Bounds on He₃H₂⁶⁺ (line, R = 1.5 bohr) carried over from other molecules

Two electrons move in the continuum around fixed nuclei: He(1), He(2), H(1), He(3) and H(2) lie on a line in that order, with spacing R, where R = 1.5. In atomic units Ĥ = h₁ + h₂ + 1/r₁₂, with h = −∇²/2 − 2/r_He(1) − 2/r_He(2) − 1/r_H(1) − 2/r_He(3) − 1/r_H(2). Energies omit the nuclear repulsion, 3·2/1.5 + 4/1.5 + 1/3 + 2/3 + 4/3 + 2/4.5 + 4/4.5 + 2/6 ≈ 10.667. The point group is C∞v, of whose rotations about the z axis only multiples of 45° are used to sort the states. How well do certified results for other charges and sizes bound the energy E of its lowest singlet and triplet, with no new integral?

Bounds are rounded outwards (lower ones down, upper ones up), with L/κ and its weighted sum rounded down. Percentages come from the printed numbers.

Let another molecule have the certified lower bound L, and fit on some of these centres when enlarged κ times. Scaling gives κT − ΣZ/r + 1/r₁₂ ≥ L/κ with its charges Z, where T is the kinetic energy. From a library of solved molecules of comparable charge and size, a linear program picks some, with weights w that use no more repulsion than Ĥ has (Σw ≤ 1), and leave a share t = 1 − Σwκ ≥ 0 of T. If charges totalling z are still missing, they and tT are bounded like a hydrogenic atom, which costs z²/t for singlets and 5z²/(8t) for triplets. Then E is at least Σ wL/κ less that cost. Each row names a molecule, its charges and the centres that it is put on, and κ is the first two centres' distance here over that in the molecule (rounded up if irrational).

singlets of diatomics | L | κ | Z at He(1) | Z at He(2) | Z at H(1) | Z at He(3) | Z at H(2) | L/κ | w
Be₂⁶⁺ (4, 4) on He(1), H(1) | −18.805 | 3/2.5 = 1.2 | 4 | 0 | 4 | 0 | 0 | −15.671 | 0.25
Be₂⁶⁺ (4, 4) on He(2), He(3) | −18.805 | 3/2.5 = 1.2 | 0 | 4 | 0 | 4 | 0 | −15.671 | 0.25
C₂¹⁰⁺ (6, 6) on He(1), He(2) | −44.857 | 1.5/1.25 = 1.2 | 6 | 6 | 0 | 0 | 0 | −37.381 | 1/6
C₂¹⁰⁺ (6, 6) on He(3), H(2) | −44.857 | 1.5/1.25 = 1.2 | 0 | 0 | 0 | 6 | 6 | −37.381 | 1/6
weighted sum |  | 1 | 2 | 2 | 1 | 2 | 1 | −20.2959 | 5/6

No charge is missing, so E ≥ −20.2959.

singlets of up to four centres | L | κ | Z at He(1) | Z at He(2) | Z at H(1) | Z at He(3) | Z at H(2) | L/κ | w
He₄⁶⁺ (2, 2, 2, 2) on He(1), He(2), He(3), H(2) | −9.949 | 1.5/1.25 = 1.2 | 2 | 2 | 0 | 2 | 2 | −8.291 | 0.5
He₄⁶⁺ (2, 2, 2, 2) on He(1), He(2), H(1), He(3) | −11.677 | 1.5/1.25 = 1.2 | 2 | 2 | 2 | 2 | 0 | −9.731 | 1/18
He₄⁶⁺ (2, 2, 2, 2) on He(1), He(2), H(1), He(3) | −8.660 | 1.5/2 = 0.75 | 2 | 2 | 2 | 2 | 0 | −11.547 | 4/9
weighted sum |  | 1 | 2 | 2 | 1 | 2 | 1 | −9.8182 | 1

No charge is missing, so E ≥ −9.8182.

singlets of up to five centres | L | κ | Z at He(1) | Z at He(2) | Z at H(1) | Z at He(3) | Z at H(2) | L/κ | w
Li₃He⁹⁺ (3, 3, 3, 2) on He(1), He(2), He(3), H(2) | −18.721 | 1.5/1 = 1.5 | 3 | 3 | 0 | 3 | 2 | −12.481 | 0.25
Li₃He⁹⁺ (3, 3, 2, 3) on He(1), He(2), H(1), He(3) | −20.926 | 1.5/1 = 1.5 | 3 | 3 | 2 | 3 | 0 | −13.951 | 0.25
H₅³⁺ (1, 1, 1, 1, 1) on He(1), He(2), H(1), He(3), H(2) | −2.800 | 1.5/3 = 0.5 | 1 | 1 | 1 | 1 | 1 | −5.600 | 0.5
weighted sum |  | 1 | 2 | 2 | 1 | 2 | 1 | −9.4080 | 1

No charge is missing, so E ≥ −9.4080. From above, the library's best singlet trial function for this shape, that of He₂H₃⁵⁺ (1, 2, 1, 2, 1) on He(1), He(2), H(1), He(3), H(2), with κ = 1, has T ≤ 3.864, 1/r₁₂ ≤ 0.383 and Σ1/r ≥ 0.878 at He(1)/H(2), 2.292 at He(2)/He(3) and 1.487 at H(1), so E ≤ 3.864 + (0.383 − 3·0.878 − 4·2.292 − 1.487) ≤ −9.042.

triplets of diatomics | L | κ | Z at He(1) | Z at He(2) | Z at H(1) | Z at He(3) | Z at H(2) | L/κ | w
Be₂⁶⁺ (4, 4) on He(1), H(1) | −18.805 | 3/2.5 = 1.2 | 4 | 0 | 4 | 0 | 0 | −15.671 | 0.25
Be₂⁶⁺ (4, 4) on He(2), He(3) | −18.805 | 3/2.5 = 1.2 | 0 | 4 | 0 | 4 | 0 | −15.671 | 0.25
C₂¹⁰⁺ (6, 6) on He(1), He(2) | −44.837 | 1.5/1.25 = 1.2 | 6 | 6 | 0 | 0 | 0 | −37.365 | 1/6
C₂¹⁰⁺ (6, 6) on He(3), H(2) | −44.837 | 1.5/1.25 = 1.2 | 0 | 0 | 0 | 6 | 6 | −37.365 | 1/6
weighted sum |  | 1 | 2 | 2 | 1 | 2 | 1 | −20.2905 | 5/6

No charge is missing, so E ≥ −20.2905.

triplets of up to four centres | L | κ | Z at He(1) | Z at He(2) | Z at H(1) | Z at He(3) | Z at H(2) | L/κ | w
He₄⁶⁺ (2, 2, 2, 2) on He(1), He(2), He(3), H(2) | −9.947 | 1.5/1.25 = 1.2 | 2 | 2 | 0 | 2 | 2 | −8.290 | 0.5
He₄⁶⁺ (2, 2, 2, 2) on He(1), He(2), H(1), He(3) | −11.301 | 1.5/1.25 = 1.2 | 2 | 2 | 2 | 2 | 0 | −9.418 | 1/18
He₄⁶⁺ (2, 2, 2, 2) on He(1), He(2), H(1), He(3) | −8.578 | 1.5/2 = 0.75 | 2 | 2 | 2 | 2 | 0 | −11.438 | 4/9
weighted sum |  | 1 | 2 | 2 | 1 | 2 | 1 | −9.7518 | 1

No charge is missing, so E ≥ −9.7518.

triplets of up to five centres | L | κ | Z at He(1) | Z at He(2) | Z at H(1) | Z at He(3) | Z at H(2) | L/κ | w
Li₃He⁹⁺ (3, 3, 3, 2) on He(1), He(2), He(3), H(2) | −18.692 | 1.5/1 = 1.5 | 3 | 3 | 0 | 3 | 2 | −12.462 | 0.25
Li₃He⁹⁺ (3, 3, 2, 3) on He(1), He(2), H(1), He(3) | −20.178 | 1.5/1 = 1.5 | 3 | 3 | 2 | 3 | 0 | −13.452 | 0.25
H₅³⁺ (1, 1, 1, 1, 1) on He(1), He(2), H(1), He(3), H(2) | −2.789 | 1.5/3 = 0.5 | 1 | 1 | 1 | 1 | 1 | −5.578 | 0.5
weighted sum |  | 1 | 2 | 2 | 1 | 2 | 1 | −9.2675 | 1

No charge is missing, so E ≥ −9.2675. From above, the library's best triplet trial function for this shape, that of He₂H₃⁵⁺ (1, 2, 1, 2, 1) on He(1), He(2), H(1), He(3), H(2), with κ = 1, has T ≤ 4.030, 1/r₁₂ ≤ 0.354 and Σ1/r ≥ 0.888 at He(1)/H(2), 2.329 at He(2)/He(3) and 1.433 at H(1), so E ≤ 4.030 + (0.354 − 3·0.888 − 4·2.329 − 1.433) ≤ −9.029.

Solving this system directly shows the losses. In brackets is each bound's distance from the direct upper bound, relative to the ionization energy (the ion's ground energy, from a separate trial function, less this level's upper bound: −4.982 + 9.164 = 4.182 for ¹Σ⁺, −4.982 + 9.137 = 4.155 for ³Σ⁺):

spin | direct enclosure | direct, without electron repulsion | carried lower bounds | carried upper bound
singlet | [−9.16891, −9.16479] | −9.968 (19%) | −20.2959 (266%), −9.8182 (16%), −9.4080 (5.8%) | −9.042 (2.9%)
triplet | [−9.138429, −9.137964] | −9.475 (8.1%) | −20.2905 (268%), −9.7518 (15%), −9.2675 (3.1%) | −9.029 (2.6%)